Extending a lower bound as orbitals are added: 8 electrons in 6 orbitals of CrF₆ with its Cr–F7 bond stretched to 4.40 Å

CrF₆, octahedral at the metal, with its Cr–F7 bond stretched from 1.83 to 4.40 Å. Bond lengths in Å: Cr–F3 1.83. We keep 8 electrons in 6 localized RHF/6-31G orbitals, and freeze the other 70. Filled in the mean field: 1 = σ(Cr–F3), 2 = pz(F6) + pz(F7), 3 = dz²(Cr), 4 = px(F7). Empty: 5 = pz(F6) − pz(F7), 6 = dxy(Cr).

Let a_p and b_p remove an up and a down electron from orbital p, and E_pq = a_p†a_q + b_p†b_q. Then H = Σ h_pq E_pq + ½ Σ (pq|rs) (E_pq E_rs − δ_qr E_ps) is defined by these rounded integrals, with h_pq = h_qp and (pq|rs) = (qp|rs) = (rs|pq). Any others are set to zero. That can drop small repulsion integrals, apart from their mean field, which we add to h. With that and the rounding, this H is only a model of the active space. Energies are in millihartree.
h11 = −3000, h22 = −2629, h33 = −3147, h44 = −2909, h55 = −2713, h66 = −2522, h12 = 5, h13 = 65, h15 = 38, h16 = −83, h23 = 40, h25 = 207, h35 = −28, h36 = 8, h56 = 33
(11|11) = 788, (11|22) = 206, (11|33) = 343, (11|44) = 125, (11|55) = 190, (11|66) = 380, (22|22) = 562, (22|33) = 283, (22|44) = 270, (22|55) = 374, (22|66) = 227, (33|33) = 745, (33|44) = 171, (33|55) = 271, (33|66) = 553, (44|44) = 945, (44|55) = 535, (44|66) = 115, (55|55) = 456, (55|66) = 210, (66|66) = 533
(15|15) = 19, (16|16) = 79, (23|23) = 32, (24|24) = 11, (25|25) = 254, (35|35) = 88, (36|36) = 21, (45|45) = 27, (56|56) = 9
(11|12) = −20, (11|13) = −40, (11|15) = 81, (11|16) = −132, (11|23) = −17, (11|25) = 35, (11|35) = 55, (11|56) = −27, (22|12) = −9, (22|15) = −16, (22|16) = 15, (22|23) = −51, (22|25) = 160, (22|35) = −28, (33|12) = −12, (33|15) = 11, (33|16) = 97, (33|23) = −29, (33|25) = 46, (33|35) = 168, (44|12) = 46, (44|13) = 25, (44|15) = −70, (44|23) = 98, (44|25) = −286, (44|35) = −143, (55|12) = 21, (55|13) = 14, (55|15) = −41, (55|16) = 13, (55|23) = 35, (55|25) = −96, (55|35) = −71, (66|12) = −13, (66|13) = −11, (66|15) = 24, (66|16) = 63, (66|23) = −24, (66|25) = 51, (66|35) = 123
(12|23) = 11, (12|25) = −31, (12|35) = −13, (13|16) = 8, (13|25) = −11, (13|36) = 8, (15|16) = −22, (15|23) = −11, (15|25) = 30, (15|35) = 20, (16|35) = 29, (16|56) = 9, (23|25) = −82, (23|35) = −24, (24|45) = −18, (25|35) = 62, (34|45) = −9

We have numbered the empty orbitals roughly in order of falling occupation, from a preliminary diagonalization of the whole active space. We begin with orbitals 1 to 5, dropping every term of H that has another, and then bring back orbital 6. H, E₀, the operators and the sums over orbitals always refer to the orbitals kept so far.

E₀ is the lowest energy of this finite-basis H for 8 electrons with total spin 0. ⟨H⟩ is linear in the moments γ_pq = ⟨E_pq⟩ and Γ(pq|rs) = ⟨E_pq E_rs⟩ − δ_qr γ_ps, the spin-free one- and two-electron reduced density matrices (RDMs). As H is real, we can take the state to be real, with γ_pq = γ_qp and Γ(pq|rs) = Γ(rs|pq) = Γ(qp|sr). Minimizing ⟨H⟩ over all values of the moments that meet a chosen set of necessary conditions is a semidefinite program, and gives a lower bound (the variational 2-RDM method, or bootstrap).

Our operators are the excitations E_pq, the triplet excitations M_pq = √6 b_p†a_q, the singlet pairs S_pq = b_q a_p + b_p a_q, the triplet pairs T_pq = √6 a_q a_p, the hole pairs S† and T†, and c_p = √2 a_p and c†. The square roots only clear fractions. Averaging a state over all directions of its spin leaves γ and Γ unchanged, so we always do so, for trial states too. Then γ and Γ determine the averages of our operators' products. Normal ordering gives
⟨E_pq†E_rs⟩ = δ_pr γ_qs + Γ(qp|rs)
⟨M_pq†M_rs⟩ = 3δ_pr γ_qs − Γ(qp|rs) − 2Γ(qs|rp)
⟨S_pq†S_rs⟩ = Γ(pr|qs) + Γ(ps|qr)
⟨T_pq†T_rs⟩ = Γ(pr|qs) − Γ(ps|qr)
For holes, add 2δ_pq w_rs + 2δ_rs w_pq − δ_ps w_rq − δ_rq w_ps to each Γ(pq|rs), where w = δ − γ.

The N-representability conditions that we impose are:
- Sum rules, two for the number of electrons and one for the total spin: Σ γ_pp = 8, Σ_r Γ(pq|rr) = 7γ_pq and Σ_r Γ(pr|rq) = −2γ_pq.
- Box bounds: 0 ≤ γ_pp ≤ 2, 0 ≤ Γ(pp|qq) ≤ 4, and any other γ is within ±1 and Γ within ±2.
- ⟨A†A⟩ ≥ 0 for each single operator A above.
- The square O†O has ⟨O†O⟩ ≥ 0 for every real combination O of the operators in a chosen basis, so that their moment matrix ⟨A†B⟩ is positive semidefinite. It has a block for each type of operator, and the constant 1 counts as type E. Complete blocks give the P (S, T), Q (S†, T†) and G (E, M) conditions. With only two holes, as at the start, Q alone would already be exact.

This H is small enough to diagonalize, so we do that first. To make a trial state, we take the main kets of the exact lowest state, and optimize and round their amplitudes. This trial state, which we don't normalize, gives an upper bound. In its kets, pq creates the singlet pair a_p†b_q† + a_q†b_p†, and pp creates a_p†b_p†.
ψ = 20|11 24 33 55⟩ + 17|11 22 33 45⟩ + 6|11 22 34 55⟩ + 2|14 22 33 55⟩
Its energy is U ≈ −15097.316. The orbitals hold 1.99, 1.45, 1.95, 1.00 and 1.60 electrons, each rounded separately. By the gap we mean U minus the lower bound, and by a gain or loss a rise or fall of the lower bound. We also solve with complete blocks beforehand, and use that bound and E₀ to judge our progress and decide when to stop.

We start with the operators that come nearest to annihilating ψ, those whose ⟨A†A⟩ in ψ is under 0.5 times its average over all states with this number and spin:
Block E: E12, E13, E14, E15, E31, E32, E34, E35, E44
Block M: M11, M12, M13, M14, M15, M24, M31, M32, M33, M34, M35, M54
Block S: S44
Block S†: all but S24†, S34† and S45†
Block T: T24
Block c†: c1†, c3†
The bound is then −16862.

At each step we look for single operators or small groups that would rule out the current minimizer, and shortlist them, mainly by cheap estimates that use ψ. We try each candidate by solving again, and keep the one that raises the bound most per operator. Those that we show or work through are picked afterwards: the winner, and a sample that favours large gains and violations. Choices are made before rounding, and ties or very near ties are broken arbitrarily. Gains, losses and computed bounds follow from the rounded gaps, so a very small gain or loss shows as zero. Moments, matrix entries, weights and other diagnostics are each rounded from unrounded values, so they can disagree in the last digits, or show as zero when small. Numbers are computed in floating point unless they are called proved. Proved bounds are rounded outwards, and the windows between them come from the printed numbers. By the minimizer we mean the optimal moments, taken near their analytic centre if they aren't unique.

In tables, O combines the new operators, and perhaps some already in the basis, so that its square has a negative average at the minimizer.

Steps 1 and 2, showing only what we keep:
step | gap | add | O | ⟨O†O⟩ | in ψ | gain
1 | 1765 | 1 | E35 − 0.9 E44 − 0.8 E32 + 1.3 | −3.9 | 0.23 | 815
2 | 950 | E25 | E25 − 0.6 E44 + 1.3 | −1.6 | 0.39 | 532

The dual solution is a certificate: it writes ⟨H⟩ as the bound plus nonnegative terms, such as weighted squares. A term's slack is its value in ψ, so the slacks add up to the gap and show where the bound, or ψ, falls short. In a tight certificate, an operator's square can therefore have a large weight only if the operator nearly annihilates ψ. A certificate's split into squares isn't unique, so squares that we quote in different places can come from different splits. If a square averages to −v at the minimizer, forcing it up to zero should raise the bound by about kv²/2, where k is its stiffness. A new operator often gains more than that, since it allows other squares too. One extra solve gives the stiffness of every square: 1/k = gᵀ(∇²Φ)⁻¹g, where g is the gradient of that average with respect to the independent moments, and Φ = −μ Σ log det is the interior-point solver's barrier, summed over the blocks and scalar inequalities, at the central path's point with μ = gap/200.

Step 3. The gap is 418. We try 36 candidates, and show 11.
Terms with most slack, taking at most one from each block: the square of S45† with weight 223 has 177; the square of E44 − 0.88 E25 − 0.49 E35 − 1.83 + … with weight 280 has 120.
(a) The minimizer has Γ(12|35) = 2 (0.00 in ψ; coefficient −26 in ⟨H⟩, counting every term with this moment), γ33 = 1.57, γ55 = 1.65, Γ(11|55) = 3.21, Γ(15|32) = −1.97, Γ(15|51) = −1.58, Γ(22|33) = 2.36 and Γ(23|32) = −0.86. For O = M15 + 0.8 M23,
⟨O†O⟩ = [3γ55 − 2Γ(11|55) − Γ(15|51)] + 0.64[3γ33 − 2Γ(22|33) − Γ(23|32)] − 1.6[2Γ(12|35) + Γ(15|32)] = 0.11 + 0.54 − 3.25 = −2.60, against 1.1 in ψ.
Adding M23 would give the enlarged matrix the lowest eigenvalue −2.2, whose eigenvector's square has stiffness 10, which suggests a gain of 24. It gains 44.
(b) The minimizer has Γ(22|23) = −0.65 (−0.16 in ψ; coefficient −102 in ⟨H⟩), γ22 = 1.51 and Γ(22|22) = 1.19. For O = M32 − 0.9 M22,
⟨O†O⟩ = [3γ22 − 2Γ(22|33) − Γ(23|32)] + 0.81[3γ22 − 3Γ(22|22)] + 5.4Γ(22|23) = 0.67 + 0.78 − 3.51 = −2.06, against 0.59 in ψ.
Adding M22 would give eigenvalue −1.6 and stiffness 64, so we expect 82. It gains 68.
(c) The minimizer has Γ(23|52) = 0.85 (0.14 in ψ; coefficient −164 in ⟨H⟩), Γ(23|44) = −1.15 (−0.16 in ψ; coefficient 196 in ⟨H⟩), Γ(25|44) = 0.33 (−0.47 in ψ; coefficient −572 in ⟨H⟩), γ44 = 1.33, Γ(25|52) = −1.08 and Γ(44|44) = 1.25. For O = E32 − 0.9 E52 + 0.4 E44,
⟨O†O⟩ = [γ22 + Γ(23|32)] + 0.81[γ22 + Γ(25|52)] + 0.16[γ44 + Γ(44|44)] − 1.8Γ(23|52) + 0.8Γ(23|44) − 0.72Γ(25|44) = 0.65 + 0.35 + 0.41 − 1.53 − 0.92 − 0.24 = −1.28, against 0.48 in ψ.
Adding E52 would give eigenvalue −0.79 and stiffness 260, so we expect 81. It gains 173.
Gains from other candidates: E24 → 49; E53 → 84; M21 → 38; M53 → 11; S24† and S34† → 57; T13† and T25† → 8; T34† and T45† → 31; c2† → 26.
We keep E52, which moves an electron from pz(F6) + pz(F7) to pz(F6) − pz(F7). The operator E52 − 2.8 E32 puts an electron into the combination of orbitals φ5 − 2.8φ3 (where φ_p is orbital p), which already holds 2.00 electrons. So its square averages to only 0.0001 in ψ, against 0.40 for E52 alone. The new certificate has E52 in the square of E44 − 0.6 E35 − 0.46 E52 + 0.26 E32 − 1.45 + …, with weight 266, and its cross terms with E52 supply −245 of the coefficient −572 of Γ(25|44) in ⟨H⟩.

Steps 4 to 8, showing only what we keep:
step | gap | add | O | ⟨O†O⟩ | in ψ | gain
4 | 244.6 | M44 | M44 − 0.9 M35 | −4.5 | 3.9 | 136.0
5 | 108.6 | E55 | E25 − 0.7 E44 + 0.6 E52 − 0.6 E55 + 2.3 | −0.42 | 0.028 | 50.3
6 | 58.3 | M25 | M25 + M44 | −2.4 | 1.8 | 44.0
7 | 14.33 | E53 | E12 − 0.9 E53 | −3.2 | 0.33 | 12.89
8 | 1.444 | M52 | M52 + 0.9 M44 + 0.7 M25 | −0.34 | 0.14 | 1.385

With 8 operators added, the gap is 0.059. We stop here, and accept this gap against the 0.060 that complete blocks would leave. We try removing each operator in turn, and drop E14, E34, M11, S44, S14†, T24, c1† and c3†, which add little. The gap is then 0.060.

The sum-of-squares certificate for the conditions that we chose, rounded to rational numbers and verified in exact arithmetic, proves E₀ ≥ −15097.376.

With the trial state, we have proved −15097.376 ≤ E₀ ≤ −15097.315, a window of 0.061. Our earlier diagonalization gave E₀ ≈ −15097.375, so the lower bound is off by 0.001 and the upper by 0.060.

Now bring back orbital 6, dxy(Cr). That can lower E₀, so the last lower bound need not hold.

As before, we first diagonalize H, solve with complete blocks, and make a trial state:
ψ = 100|11 24 33 55⟩ + 86|11 22 33 45⟩ + 32|11 22 34 55⟩ + 12|14 22 33 55⟩ + 6|16 22 34 55⟩ − 5|22 33 45 66⟩ − 5|24 33 55 66⟩ − 3|11 24 55 66⟩ − 3|22 34 55 66⟩ − 2|11 22 45 66⟩ + 2|16 22 33 45⟩ − 2|22 33 46 55⟩
Its energy is U ≈ −15105.554. The orbitals hold 1.98, 1.46, 1.94, 1.00, 1.60 and 0.01 electrons, each rounded separately.

With the basis that we have, the bound is −17780.

No operator in the basis acts on the new orbital yet. So for as long as box bounds account for over 30% of the gap, we try whole classes of operators that do, and keep the class that gains most per operator if it closes at least a fifth of the gap. The gap is 2674.
Slack in each block or other part of the certificate, leaving out any that rounds to zero: box bounds 2167, single operators 414, E 33, M 58, S† 2.
Terms with most slack: 288(2 − Γ(11|16)) has 564; 170(2 + Γ(16|33)) has 349; 102(2 + Γ(16|66)) has 204.
The off-diagonal moments that lower the minimizer's energy most, relative to ψ, are Γ(11|16) = 2 (0.04 in ψ; coefficient −264 in ⟨H⟩), Γ(35|66) = −2 (0.00 in ψ; coefficient 246 in ⟨H⟩) and Γ(25|44) = 0.25 (−0.46 in ψ; coefficient −572 in ⟨H⟩).
add | gain
E16, E26, E36, E46, E56 | 545
E16, E26, E36, E46, E56, E61, E62, E63, E64, E65, E66 | 1309
E61, E62, E63, E64, E65 | 495
M16, M26, M36, M46, M56 | 409
M16, M26, M36, M46, M56, M61, M62, M63, M64, M65, M66 | 1433
M61, M62, M63, M64, M65 | 573
S16, S26, S36, S46, S56, S66 | 180
S16†, S26†, S36†, S46†, S56†, S66† | 1519
T16, T26, T36, T46, T56 | 74
T16†, T26†, T36†, T46†, T56† | 137
We keep S16†, S26†, S36†, S46†, S56† and S66†.

The gap is 1155.
Off the diagonal, the energy is lowered most by Γ(35|66) = −2 (0.00 in ψ; coefficient 246 in ⟨H⟩), Γ(16|33) = −2 (0.05 in ψ; coefficient 194 in ⟨H⟩), Γ(25|44) = 0.22 (−0.46 in ψ; coefficient −572 in ⟨H⟩) and Γ(23|44) = −0.83 (−0.17 in ψ; coefficient 196 in ⟨H⟩).
add | gain
E16, E26, E36, E46, E56 | 565
E16, E26, E36, E46, E56, E61, E62, E63, E64, E65, E66 | 856
E61, E62, E63, E64, E65 | 585
M16, M26, M36, M46, M56 | 284
M16, M26, M36, M46, M56, M61, M62, M63, M64, M65, M66 | 604
M61, M62, M63, M64, M65 | 337
S16, S26, S36, S46, S56, S66 | 17
T16, T26, T36, T46, T56 | 139
T16†, T26†, T36†, T46†, T56† | 138
We keep E61, E62, E63, E64 and E65.

Steps 1 to 4, showing only what we keep:
step | gap | add | O | ⟨O†O⟩ | in ψ | gain
1 | 570 | E22 | E53 + E61 − 0.8 E22 | −2.0 | 4.3 | 307
2 | 262.6 | E11 | E11 − 0.8 E35 − 0.7 E22 + 0.7 E32 − 0.7 E53 | −1.6 | 1.3 | 119.0
3 | 143.6 | E16 | E16 − 0.5 E55 + 0.4 E61 | −1.2 | 0.87 | 82.9
4 | 60.7 | E23 | E13 + 0.8 E15 − 0.7 E23 − 0.6 E44 + 0.4 E11 + 0.3 E53 | −0.27 | 0.12 | 21.8

Step 5. The gap is 38.9. We try 30 candidates, and show 12.
(a) The minimizer has Γ(14|46) = −1.51 (−0.02 in ψ; coefficient 0 in ⟨H⟩). For A = S14† and B = S46†,
⟨A†A⟩ = 2 − γ11 − γ44 + Γ(11|44) + Γ(14|41) = 0
⟨A†B⟩ = −γ16 + Γ(14|46) + Γ(16|44) = −1.37, ⟨B†B⟩ = 2 − γ44 − γ66 + Γ(44|66) + Γ(46|64) = 0.71
So O = A + 0.8B has ⟨O†O⟩ = −1.7, against 0.63 in ψ.
Adding S14† would give eigenvalue −1.1 and stiffness 20, so we expect 12. It gains 12.2.
(b) The minimizer has Γ(14|46) = −1.51 (−0.02 in ψ; coefficient 0 in ⟨H⟩), γ44 = 1.39, γ66 = 0.13, Γ(11|66) = 0.16, Γ(16|44) = 0.42, Γ(16|61) = 0.02 and Γ(44|44) = 0.79. For O = M16 − 0.7 M44,
⟨O†O⟩ = [3γ66 − 2Γ(11|66) − Γ(16|61)] + 0.49[3γ44 − 3Γ(44|44)] + 1.4[2Γ(14|46) + Γ(16|44)] = 0.05 + 0.88 − 3.64 = −2.71, against 1.5 in ψ.
Adding M16 would give eigenvalue −2.2 and stiffness 5.4, so we expect 13. It gains 12.0.
(c) The minimizer has γ16 = 0.28 (0.03 in ψ; coefficient −166 in ⟨H⟩) and Γ(11|16) = 0.27 (0.04 in ψ; coefficient −264 in ⟨H⟩). For A = E16, B = E11 and C = E33,
⟨A†A⟩ = γ66 + Γ(16|61) = 0.15
⟨A†B⟩ = γ16 + Γ(11|16) = 0.55, ⟨B†B⟩ = γ11 + Γ(11|11) = 3.73
⟨A†C⟩ = Γ(16|33) = −0.14, ⟨B†C⟩ = Γ(11|33) = 3.60, ⟨C†C⟩ = γ33 + Γ(33|33) = 3.59
So O = A − 0.8B + 0.8C has ⟨O†O⟩ = −0.88, against 0.028 in ψ.
Adding E33 would give eigenvalue −0.77 and stiffness 31, so we expect 9.2. It gains 17.0.
Gains from other candidates: E26 → 3.5; E36 → 13.9; E66 → 17.0; M21 → 1.1; M26 → 3.4; M53 → 1.3; M62 → 2.4; M65 → 2.1; S24† → 0.7.
We keep E33, which counts the electrons in dz²(Cr). To see why E33 and E11 go together, note that E33|11 24 33 55⟩ = E11|11 24 33 55⟩. So this ket of ψ is annihilated by E33 − E11. Its square averages to 0.078 in ψ, against 3.8 for E33 alone. The new certificate has E33 in the square of E33 + 0.8 E35 − 0.79 E11 + 1.89 + …, with weight 38.

Step 6. The gap is 21.93. We try 30 candidates, and show 10.
Terms with most slack: the square of M44 + 0.58 M25 + 0.53 M12 + 0.52 M32 + … with weight 11 has 6; the square of E16 − 0.86 E44 − 0.66 E55 + 3.41 + … with weight 74 has 3.6.
(a) The minimizer has Γ(56|56) = −0.67 (0.00 in ψ; coefficient 9 in ⟨H⟩), γ55 = 1.35, γ66 = 0.10 and Γ(56|65) = −0.10. For O = E56 + 0.4 E65,
⟨O†O⟩ = [γ66 + Γ(56|65)] + 0.16[γ55 + Γ(56|65)] + 0.8Γ(56|56) = 0.00 + 0.20 − 0.54 = −0.34, against 0.26 in ψ.
Adding E56 would give eigenvalue −0.65 and stiffness 10, so we expect 2.1. It gains 6.06.
(b) The minimizer has γ44 = 1.30 (1.00 in ψ) and γ25 = −0.31 (−0.46 in ψ; coefficient 414 in ⟨H⟩). For A = T24† and B = T45†,
⟨A†A⟩ = 6 − 3γ22 − 3γ44 + Γ(22|44) − Γ(24|42) = 0
⟨A†B⟩ = 3γ25 + Γ(24|45) − Γ(25|44) = 0.29, ⟨B†B⟩ = 6 − 3γ44 − 3γ55 + Γ(44|55) − Γ(45|54) = 0.11
So O = A − 0.8B has ⟨O†O⟩ = −0.39, against 0 in ψ.
Adding T24† and T45† would give eigenvalue −0.24 and stiffness 140, so we expect 4.0. They gain 3.94.
(c) The minimizer has Γ(44|44) = 0.61 (0.00 in ψ) and γ55 = 1.35 (1.60 in ψ). For A = M44, B = M55, C = M15 and D = M52,
⟨A†A⟩ = 3γ44 − 3Γ(44|44) = 2.08
⟨A†B⟩ = −Γ(44|55) − 2Γ(45|54) = −0.70, ⟨B†B⟩ = 3γ55 − 3Γ(55|55) = 0.79
⟨A†C⟩ = −2Γ(14|45) − Γ(15|44) = −0.30, ⟨B†C⟩ = −3Γ(15|55) = −0.06, ⟨C†C⟩ = 3γ55 − 2Γ(11|55) − Γ(15|51) = 0.15
⟨A†D⟩ = −2Γ(24|45) − Γ(25|44) = −1.52, ⟨B†D⟩ = 3γ25 − 3Γ(25|55) = −0.26, ⟨C†D⟩ = −3Γ(15|25) = 0.12, ⟨D†D⟩ = 3γ22 − 2Γ(22|55) − Γ(25|52) = 1.90
So O = A + B + 0.8C + 0.8D has ⟨O†O⟩ = −0.49, against 0.39 in ψ.
Adding M55 would give eigenvalue −0.23 and stiffness 110, so we expect 2.9. It gains 4.01.
Gains from other candidates: E26 → 2.17; E36 → 0.96; M16 → 0.74; M26 → 1.06; M66 → 2.42; S26, S36 and S56 → 6.61; S26 and S56 → 5.17.
We keep E56, which moves an electron from dxy(Cr) to pz(F6) − pz(F7). Since E56 takes an electron from the nearly empty dxy(Cr), it nearly annihilates ψ, and its square averages to only 0.0018 there. The new certificate has E56 in the square of E16 + 0.8 E56 − 0.44 E11 + 0.57 + …, with weight 24, and its cross terms with E56 supply −17 of the coefficient −54 of Γ(11|56) in ⟨H⟩.

Step 7. The gap is 15.87. We try 29 candidates, and show 11.
Slack by part: box bounds 0.1, single operators 1.7, E 7.0, M 3.3, S† 3.8.
Terms with most slack: the square of M44 − 0.91 M15 + 0.76 M25 + 0.68 M32 + … with weight 8.1 has 2.9; the square of E44 − 0.81 E16 + 0.74 E55 − 3.57 + … with weight 106 has 2.7.
(a) The minimizer has Γ(26|66) = −0.14 (0.00 in ψ; coefficient 0 in ⟨H⟩), Γ(22|66) = 0.20 (0.02 in ψ), γ66 = 0.10, Γ(26|62) = −0.10 and Γ(66|66) = 0. For O = M26 − 0.7 M66,
⟨O†O⟩ = [3γ66 − 2Γ(22|66) − Γ(26|62)] + 0.49[3γ66 − 3Γ(66|66)] + 4.2Γ(26|66) = 0.00 + 0.15 − 0.59 = −0.44, against 0.010 in ψ.
Adding M26 and M66 would give eigenvalue −0.61 and stiffness 2.6, so we expect 0.48. They gain 1.04, and separately they gain 0.31 and 0.88.
(b) The minimizer has Γ(26|65) = −0.21 (0.00 in ψ; coefficient 0 in ⟨H⟩) and Γ(56|65) = −0.06. For O = E26 + 0.9 E56,
⟨O†O⟩ = [γ66 + Γ(26|62)] + 0.81[γ66 + Γ(56|65)] + 1.8Γ(26|65) = 0.00 + 0.03 − 0.38 = −0.35, against 0.006 in ψ.
Adding E26 would give eigenvalue −0.30 and stiffness 55, so we expect 2.5. It gains 3.10.
(c) The minimizer has Γ(12|31) = 0.24 (0.17 in ψ; coefficient 0 in ⟨H⟩) and γ11 = 1.95 (1.98 in ψ). For A = E31, B = E21, C = E56 and D = E62,
⟨A†A⟩ = γ11 + Γ(13|31) = 0.117
⟨A†B⟩ = Γ(12|31) = 0.236, ⟨B†B⟩ = γ11 + Γ(12|21) = 0.562
⟨A†C⟩ = Γ(13|56) = 0.007, ⟨B†C⟩ = Γ(12|56) = 0.066, ⟨C†C⟩ = γ66 + Γ(56|65) = 0.037
⟨A†D⟩ = Γ(13|62) = −0.169, ⟨B†D⟩ = Γ(12|62) = 0.01, ⟨C†D⟩ = Γ(26|56) = 0.01, ⟨D†D⟩ = γ22 + Γ(26|62) = 1.34
So O = A − 0.5B + 0.5C + 0.1D has ⟨O†O⟩ = −0.016, against 0.032 in ψ.
Adding E21 would give eigenvalue −0.052 and stiffness 300, so we expect 0.41. It gains 2.25.
Gains from other candidates: E51 → 3.00; M26 → 0.31; M53 → 0.57; M55 → 1.35; M66 → 0.88; S26 and S56 → 1.83; S14† → 0.42; S34† and S45† → 1.82.
We keep E26, which moves an electron from dxy(Cr) to pz(F6) + pz(F7). Since E26 takes an electron from the nearly empty dxy(Cr), it nearly annihilates ψ, and its square averages to only 0.0018 there. The new certificate has E26 in the square of E26 + 0.38 E56 − 0.38 E16 + 0.52 + …, with weight 22.

Step 8. The gap is 12.77. We try 28 candidates, and show 8.
add | lowest eigenvector of the enlarged matrix | eigenvalue −v | eigenvector's square in ψ | k | kv²/2 | gain
E36 | 0.8 E36 + 0.4 E26 + 0.3 E56 − 0.2 E11 + … | −0.075 | 0.011 | 240 | 0.68 | 1.26
E51 | 0.5 E44 + 0.4 E56 − 0.4 E25 − 0.2 E51 + … | −0.018 | 0.0075 | 1800 | 0.29 | 2.97
M11 | 0.7 M11 − 0.4 M31 − 0.3 M44 − 0.3 M12 + … | −0.054 | 0.034 | 530 | 0.77 | 1.46
M26 | 0.7 M26 + 0.3 M44 + 0.3 M12 − 0.3 M15 + … | −0.046 | 0.032 | 31 | 0.03 | 0.17
S44, S66 | 0.8 S66 − 0.6 S44 | −0.26 | 0.011 | 4.9 | 0.17 | 0.20
S14† | S14† + 0.1 S46† | −0.011 | 0.027 | 1100 | 0.07 | 0.11
S14†, S24† | S14† − 0.2 S24† + 0.1 S46† | −0.066 | 0.027 | 550 | 1.2 | 2.09
T16†, T26† | T16† − 0.2 T26† | −0.067 | 0.015 | 870 | 2.0 | 2.60
We keep E51, which moves an electron from σ(Cr–F3) to pz(F6) − pz(F7). The operator E51 − 2.6 E31 puts an electron into the combination of orbitals φ5 − 2.6φ3, which already holds 2.00 electrons. So its square averages to only 0.020 in ψ, against 0.40 for E51 alone. The new certificate has E51 in the square of E44 − 0.59 E25 + 0.23 E31 − 0.17 E51 − 2.09 + …, with weight 286, and its cross terms with E51 supply −94 of the coefficient −140 of Γ(15|44) in ⟨H⟩.

Step 9. The gap is 9.80. We try 26 candidates, and show 9.
Slack by part: box bounds 0.1, single operators 1.5, E 5.0, M 1.1, S† 2.1.
add | eigenvector | −v | in ψ | k | kv²/2 | gain
E14, E24 | E14 − 0.2 E24 + 0.08 E64 | −0.053 | 0.017 | 800 | 1.1 | 1.94
E21 | 0.4 E21 − 0.4 E31 − 0.4 E56 − 0.3 E26 + … | −0.019 | 0.0069 | 1200 | 0.22 | 1.23
E36 | 0.8 E36 + 0.4 E26 + 0.2 E56 − 0.2 E11 + … | −0.049 | 0.010 | 390 | 0.47 | 0.84
M11 | 0.7 M11 − 0.4 M31 − 0.3 M44 − 0.2 M13 + … | −0.045 | 0.020 | 700 | 0.71 | 1.12
M23 | 0.5 M33 − 0.4 M35 − 0.4 M12 − 0.4 M23 + … | −0.030 | 0.033 | 150 | 0.07 | 0.16
S44, S66 | 0.7 S66 − 0.7 S44 | −0.44 | 0.009 | 5.5 | 0.53 | 0.33
S14† | S14† + 0.08 S46† | −0.0060 | 0.024 | 3000 | 0.05 | 0.14
S14†, S24† | S14† − 0.2 S24† + 0.08 S46† | −0.049 | 0.016 | 980 | 1.2 | 1.90
T16†, T26† | T16† − 0.2 T26† | −0.059 | 0.0087 | 1400 | 2.4 | 2.74
We keep T16† and T26†. Note that T16†|14 22 33 55⟩ = T26†|11 24 33 55⟩. These kets have amplitudes 12 and 100 in ψ, so they cancel in T16† − 0.12 T26†. Its square averages to 0.00064 in ψ, against 0.024 for T16† alone. The new certificate has T26† in the square of T16† − 0.13 T26†, with weight 86, and its cross terms with T26† supply −23 of the coefficient −26 of Γ(12|66) in ⟨H⟩.

Step 10. The gap is 7.06. We try 30 candidates, and show 9.
Slack by part: box bounds 0.2, single operators 0.7, E 3.2, M 0.8, S† 2.1, T† 0.1.
add | eigenvector | −v | in ψ | k | kv²/2 | gain
E21 | 0.5 E56 + 0.4 E31 − 0.4 E21 + 0.3 E32 + … | −0.016 | 0.0037 | 1200 | 0.15 | 1.12
E36 | 0.8 E36 + 0.5 E26 + 0.1 E56 − 0.1 E12 + … | −0.053 | 0.015 | 360 | 0.51 | 0.74
M21 | 0.6 M31 + 0.6 M13 + 0.2 M44 − 0.2 M21 + … | −0.013 | 0.018 | 690 | 0.06 | 0.09
M22 | 0.5 M44 + 0.5 M22 + 0.4 M35 + 0.3 M25 + … | −0.030 | 0.015 | 230 | 0.10 | 0.29
M53 | 0.7 M33 − 0.4 M35 − 0.3 M53 − 0.3 M52 + … | −0.081 | 0.016 | 110 | 0.36 | 0.67
M66 | 0.6 M32 + 0.4 M35 − 0.4 M12 − 0.3 M66 + … | −0.010 | 0.019 | 390 | 0.02 | 0.06
S11, S66 | S66 + 0.08 S11 | −0.025 | 0.0054 | 3400 | 1.1 | 0.71
S44, S66 | 0.8 S66 − 0.6 S44 | −0.33 | 0.009 | 7.0 | 0.38 | 0.27
T13† | 0.9 T13† − 0.4 T16† − 0.05 T26† | −0.026 | 0.0038 | 910 | 0.31 | 0.58
We keep E21, which moves an electron from σ(Cr–F3) to pz(F6) + pz(F7). The operator E21 − 1.2 E51 puts an electron into the combination of orbitals φ2 − 1.2φ5, which already holds 2.00 electrons. So its square averages to only 0.0009 in ψ, against 0.53 for E21 alone.

Step 11. The gap is 5.94. We try 30 candidates.
Terms with most slack: the square of S33† + 0.91 S11† + 0.5 S15† + 0.27 S55† + … with weight 30 has 1.7; the square of E16 − 0.79 E44 − 0.59 E55 + 3.25 + … with weight 158 has 1.1.
As a check, we then solve for each operator not yet in block M, with these gains: M11 → 0.35; M16 → 0.03; M21 → 0.13; M22 → 0.29; M23 → 0.58; M26 → 0.00; M36 → 0.02; M41 → 0.00; M42 → 0.00; M43 → 0.00; M45 → 0.00; M46 → 0.03; M51 → 0.07; M53 → 0.78; M55 → 0.11; M56 → 0.05; M61 → 0.00; M62 → 0.00; M63 → 0.03; M64 → 0.00; M65 → 0.00; M66 → 0.07.
And for each not yet in block T†: T12† → 0.01; T13† → 0.32; T14† → 0.00; T15† → 0.16; T23† → 0.06; T24† → 0.00; T25† → 0.00; T34† → 0.00; T35† → 0.02; T36† → 0.14; T45† → 0.00; T46† → 0.00; T56† → 0.06.
The best of these is also the best of our candidates. We keep M53, which moves an electron from dz²(Cr) to pz(F6) − pz(F7) and flips its spin. The operator M53 − 2.6 M33 puts an electron into the combination of orbitals φ5 − 2.6φ3, which already holds 2.00 electrons. So its square averages to only 0.062 in ψ, against 1.2 for M53 alone. The new certificate has M53 in the square of M33 − 0.54 M35 − 0.48 M13 − 0.37 M53 + …, with weight 11.

Step 12. The gap is 5.16. We try 30 candidates, and show 9.
Slack by part: box bounds 0.3, single operators 0.6, E 2.3, M 0.5, S† 1.4, T† 0.1.
add | eigenvector | −v | in ψ | k | kv²/2 | gain
E36 | 0.8 E36 + 0.4 E26 + 0.3 E56 − 0.2 E12 + … | −0.039 | 0.0065 | 270 | 0.21 | 0.50
M11 | 0.6 M11 − 0.4 M31 − 0.3 M35 − 0.3 M44 + … | −0.030 | 0.014 | 460 | 0.21 | 0.33
M22 | 0.6 M44 + 0.5 M22 + 0.4 M35 + 0.4 M25 + … | −0.030 | 0.0065 | 200 | 0.09 | 0.21
M23 | 0.7 M32 + 0.4 M44 + 0.4 M35 + 0.2 M23 + … | −0.0048 | 0.019 | 1100 | 0.01 | 0.03
M66 | 0.6 M32 + 0.6 M35 + 0.3 M44 − 0.2 M66 + … | −0.0041 | 0.016 | 410 | <0.01 | 0.01
S11, S66 | S66 + 0.07 S11 | −0.022 | 0.0045 | 4300 | 1.0 | 0.67
S44, S66 | 0.8 S66 − 0.6 S44 | −0.21 | 0.009 | 6.2 | 0.14 | 0.13
T12†, T15† | 0.7 T15† − 0.6 T12† − 0.2 T16† + … | −0.026 | 0.0001 | 840 | 0.28 | 0.44
T15† | 0.7 T15† − 0.7 T16† + 0.07 T26† | −0.012 | 0.0008 | 1200 | 0.09 | 0.14
We keep E36, which moves an electron from dxy(Cr) to dz²(Cr). Note that E36|11 24 55 66⟩ = E63|11 24 33 55⟩. These kets have amplitudes −3 and 100 in ψ, so they cancel in E36 + 0.03 E63. Its square averages to 0.0025 in ψ, against 0.0038 for E36 alone. The new certificate has E36 in the square of E36 + 0.11 E33 − 0.09 E11 + 0.06 E63 + …, with weight 37, and its cross terms with E36 supply 4.5 of the coefficient 21 of Γ(36|36) in ⟨H⟩.

Step 13. The gap is 4.66. We try 31 candidates, and show 6.
add | eigenvector | −v | in ψ | k | kv²/2 | gain
E14, E34 | 0.9 E14 − 0.4 E34 + 0.04 E64 | −0.022 | 0.0069 | 920 | 0.22 | 0.23
M11 | 0.6 M11 − 0.4 M31 − 0.3 M44 − 0.3 M32 + … | −0.037 | 0.013 | 520 | 0.36 | 0.44
M23 | 0.6 M32 − 0.4 M33 + 0.4 M44 + 0.3 M23 + … | −0.0086 | 0.020 | 630 | 0.02 | 0.05
S11, S66 | S66 + 0.07 S11 | −0.021 | 0.0044 | 4600 | 1.0 | 0.69
S44, S66 | 0.8 S66 − 0.7 S44 | −0.24 | 0.009 | 6.6 | 0.19 | 0.15
T13† | 0.9 T13† − 0.4 T16† + … | −0.011 | 0.0010 | 1800 | 0.11 | 0.13
We keep M11, which flips the spin in σ(Cr–F3). Note that M11|14 22 33 55⟩ = M31|11 22 34 55⟩. These kets have amplitudes 12 and 32 in ψ, so they cancel in M11 − 0.38 M31. Its square averages to 0.014 in ψ, against 0.036 for M11 alone. The new certificate has M11 in the square of M11 − 0.88 M32 − 0.76 M35 − 0.59 M31 + …, with weight 6.1.

With 25 operators added, the gap is 4.22. We stop here to keep the program small. We try removing each operator in turn, and drop E64, M12, M14, M15, M24, M34, M54 and S46†, which add little. The gap is then 4.26.

The sum-of-squares certificate for the conditions that we chose, rounded to rational numbers and verified in exact arithmetic, proves E₀ ≥ −15109.82. These are some of its main squares:
weight | operator | slack
525 | E44 + 0.61 E55 + 0.34 E22 − 3.05 + … | 0.40
191 | S11† − 0.37 S16† + 0.18 S15† − 0.14 S13† + … | 0.21
181 | E16 − 0.25 E11 − 0.18 E22 + 0.53 + … | 0.74
71 | E22 + 0.74 E25 − 0.62 E32 − 2.21 + … | 0.26
6.2 | M32 − 0.88 M11 + 0.63 M44 + 0.52 M31 + … | 0.24

With the trial state, we have proved −15109.82 ≤ E₀ ≤ −15105.55, a window of 4.27. Our earlier diagonalization gave E₀ ≈ −15105.88, so the lower bound is off by 3.94 and the upper by 0.33.

Here is a summary, with the gaps that complete blocks would leave, alone and with the T1 and T2 conditions (⟨O†O + OO†⟩ ≥ 0 for every cubic O):
orbitals | operators kept | gap | with P, Q and G | with T1 and T2 too
5 | 37 | 0.060 | 0.060 | 0.060
6 | 54 | 4.26 | 1.298 | 0.330